Stability against breakup of charges (+2, −1, −2, +3, −2) of masses (5, 3, 3, 1, 1) in a plane

Five point charges move in a continuous plane, with H = Σ pᵢ²/2mᵢ + Σᵢ<ⱼ qᵢqⱼ/rᵢⱼ and ħ = 1. Particles 1 to 5 have charges +2, −1, −2, +3, −2 and masses 5, 3, 3, 1, 1. E is the bottom of the spectrum, at zero total momentum. Labels such as 12 name groups of particles. Is there a bound state, and by how much?

All bounds are rounded outwards (lower ones down, upper ones up), with T rounded up. Percentages come from the printed numbers and, except the first trial function's, are rounded down.

By the HVZ theorem the continuum starts at the lowest breakup into two fragments. A trial energy proves binding only against lower bounds on those. A fragment with no attraction counts as 0, and a pair with attraction −g/r and ν = 1/mᵢ + 1/mⱼ has −2g²/ν. Triples are bounded below by a verified local energy (Barta) or by their pairs, and quadruples by a splitting into triples. Upper bounds come from Gaussians or from their own breakups. Rounded outwards:
12: g = 2, ν = 8/15, energy −15
13: g = 4, ν = 8/15, energy −60
15: g = 4, ν = 1.2, energy [−26.667, −26.666]
24: g = 3, ν = 4/3, energy −13.5
34: g = 6, ν = 4/3, energy −54
45: g = 6, ν = 2, energy −36
123: [−60.131, −60.000], not shown to be below its pair 13
124: [−15.027, −15.000], not shown to be below its pair 12
125: [−28.196, −28.056], at least 5.2% below its pair 15
134: [−61.072, −60.592], at least 0.98% below its pair 13
135: [−60.148, −60.000], not shown to be below its pair 13
145: [−36.055, −36.000], not shown to be below its pair 45
234: [−58.255, −57.928], at least 7.2% below its pair 34
245: [−40.259, −40.060], at least 11% below its pair 45
345: [−64.070, −63.777], at least 18% below its pair 34
1234: [−88.475, −77.027]
1235: [−60.328, −60.000]
1245: [−57.040, −51.000]
1345: [−116.655, −98.525]
2345: [−65.635, −63.777]

The breakups are:
fragments | their charges | energy
245 + 13 | 0, 0 | [−100.259, −100.060]
1345 + 2 | +1, −1 | [−116.655, −98.525]
123 + 45 | −1, +1 | [−96.131, −96.000]
234 + 15 | 0, 0 | [−84.922, −84.594]
125 + 34 | −1, +1 | [−82.196, −82.056]
345 + 12 | −1, +1 | [−79.070, −78.777]
1234 + 5 | +2, −2 | [−88.475, −77.027]
135 + 24 | −2, +2 | [−73.648, −73.500]
2345 + 1 | −2, +2 | [−65.635, −63.777]
134 + 25 | +3, −3 | [−61.072, −60.592]
1235 + 4 | −3, +3 | [−60.328, −60.000]
1245 + 3 | +2, −2 | [−57.040, −51.000]
145 + 23 | +3, −3 | [−36.055, −36.000]
124 + 35 | +4, −4 | [−15.027, −15.000]
235 + 14 | −5, +5 | 0
The threshold is in [−116.655, −100.060]. If the lowest breakup has oppositely charged fragments, their 1/r tail binds them. So it's enough to get below the breakups whose fragments aren't oppositely charged, which lie at or above −100.259 (245 + 13).

A first trial function is exp(−Σ aᵢⱼrᵢⱼ²), with a₁₂ = 0.29, a₁₃ = 88, a₁₅ = 0.18, a₂₄ = 1.3, a₃₄ = 0.21, a₄₅ = 14 and the rest zero. Its kinetic energy is Σaν ≈ (0.29 × 8/15 + 88 × 8/15 + 0.18 × 1.2 + 1.3 × 4/3 + 0.21 × 4/3 + 14 × 2) ≈ 77.3. Each ⟨1/r⟩ is √(2π/Ω), where Ω is the pair's resistance in a network of conductances aᵢⱼ: Ω₁₂ = 1.700, Ω₁₃ = 0.01135, Ω₁₄ = 1.602, Ω₁₅ = 1.632, Ω₂₃ = 1.705, Ω₂₄ = 0.6822, Ω₂₅ = 0.7456, Ω₃₄ = 1.605, Ω₃₅ = 1.636, Ω₄₅ = 0.07078. The potential energy is −2 × 1.922 − 4 × 23.53 + 6 × 1.980 − 4 × 1.962 + 2 × 1.920 − 3 × 3.035 + 2 × 2.903 − 6 × 1.979 + 4 × 1.960 − 6 × 9.422 ≈ −154.0. The total, about −76.7, is 34% short of −116.655.

Sums of such Gaussians, with every aᵢⱼ locally optimized as a random search adds terms, under a growing cap on their widths, give in ball arithmetic the upper bounds U. Margins are relative, and rounded down.
Gaussians | U | margin below −116.655 | below −100.060 (no proof) | seconds
1 | −77.2 | −33.9% | −22.9% | 0.09
4 | −94.8 | −18.8% | −5.26% | 0.4
12 | −99.0 | −15.2% | −1.06% | 1.3
35 | −103.319 | −11.5% | 3.25% | 2.7
100 | −104.522 | −10.5% | 4.45% | 6.3
300 | −104.809 | −10.2% | 4.74% | 30

U first passes −100.259 with 35 Gaussians, so the system is bound. But U doesn't get below −116.655, so no least binding energy is proved. A separate splitting of H into triples gives E ≥ −137.94, so the binding energy is at most 37.9.

In the last trial state (⟨1/r⟩ is rounded so as to raise the energy, and ⟨r⟩ is uncertified):
pairs | qᵢqⱼ | ⟨1/r⟩ | ⟨r⟩ | ⟨r⟩ of the pair alone
12 | −2 | 8.5998 | 0.226 | 0.133
13 | −4 | 25.357 | 0.0862 | 0.0667
14 | +6 | 7.1953 | 0.220 | –
15 | −4 | 8.4333 | 0.228 | 0.150
23 | +2 | 7.0056 | 0.235 | –
24 | −3 | 7.9662 | 0.241 | 0.222
25 | +2 | 5.7266 | 0.280 | –
34 | −6 | 10.633 | 0.201 | 0.111
35 | +4 | 6.8993 | 0.237 | –
45 | −6 | 10.964 | 0.181 | 0.167
Its potential energy is thus V ≤ −209.60, and its kinetic energy is found to be T ≤ 95.060/m₁ + 13.350/m₂ + 95.935/m₃ + 29.769/m₄ + 19.601/m₅. For other masses the same state, best dilated, gives E ≤ −V²/(4T). That proves binding if it's below each breakup whose fragments don't have opposite charges, since a 1/r tail binds any that do. For a fragment of three or more, lighter particles keep the lower bound, and ones f times as heavy at worst multiply it by f. For example:
change | T | E ≤ | those breakups ≥ | verdict
m₁ × 0.8 | 109.57 | −100.23 | −95.12 (13 + 245) | bound
m₁ × 1.25 | 101.01 | −108.73 | −105.13 (13 + 245) | bound
m₂ × 0.8 | 105.93 | −103.68 | −100.26 (13 + 245) | bound
m₂ × 1.25 | 103.93 | −105.67 | −110.33 (13 + 245) | undecided
m₃ × 0.8 | 112.81 | −97.35 | −92.16 (13 + 245) | bound
m₃ × 1.25 | 98.415 | −111.59 | −108.84 (13 + 245) | bound
m₄ × 0.8 | 112.26 | −97.83 | −100.26 (13 + 245) | undecided
m₄ × 1.25 | 98.857 | −111.10 | −110.33 (13 + 245) | bound
m₅ × 0.8 | 109.72 | −100.10 | −100.26 (13 + 245) | undecided
m₅ × 1.25 | 100.90 | −108.85 | −110.33 (13 + 245) | undecided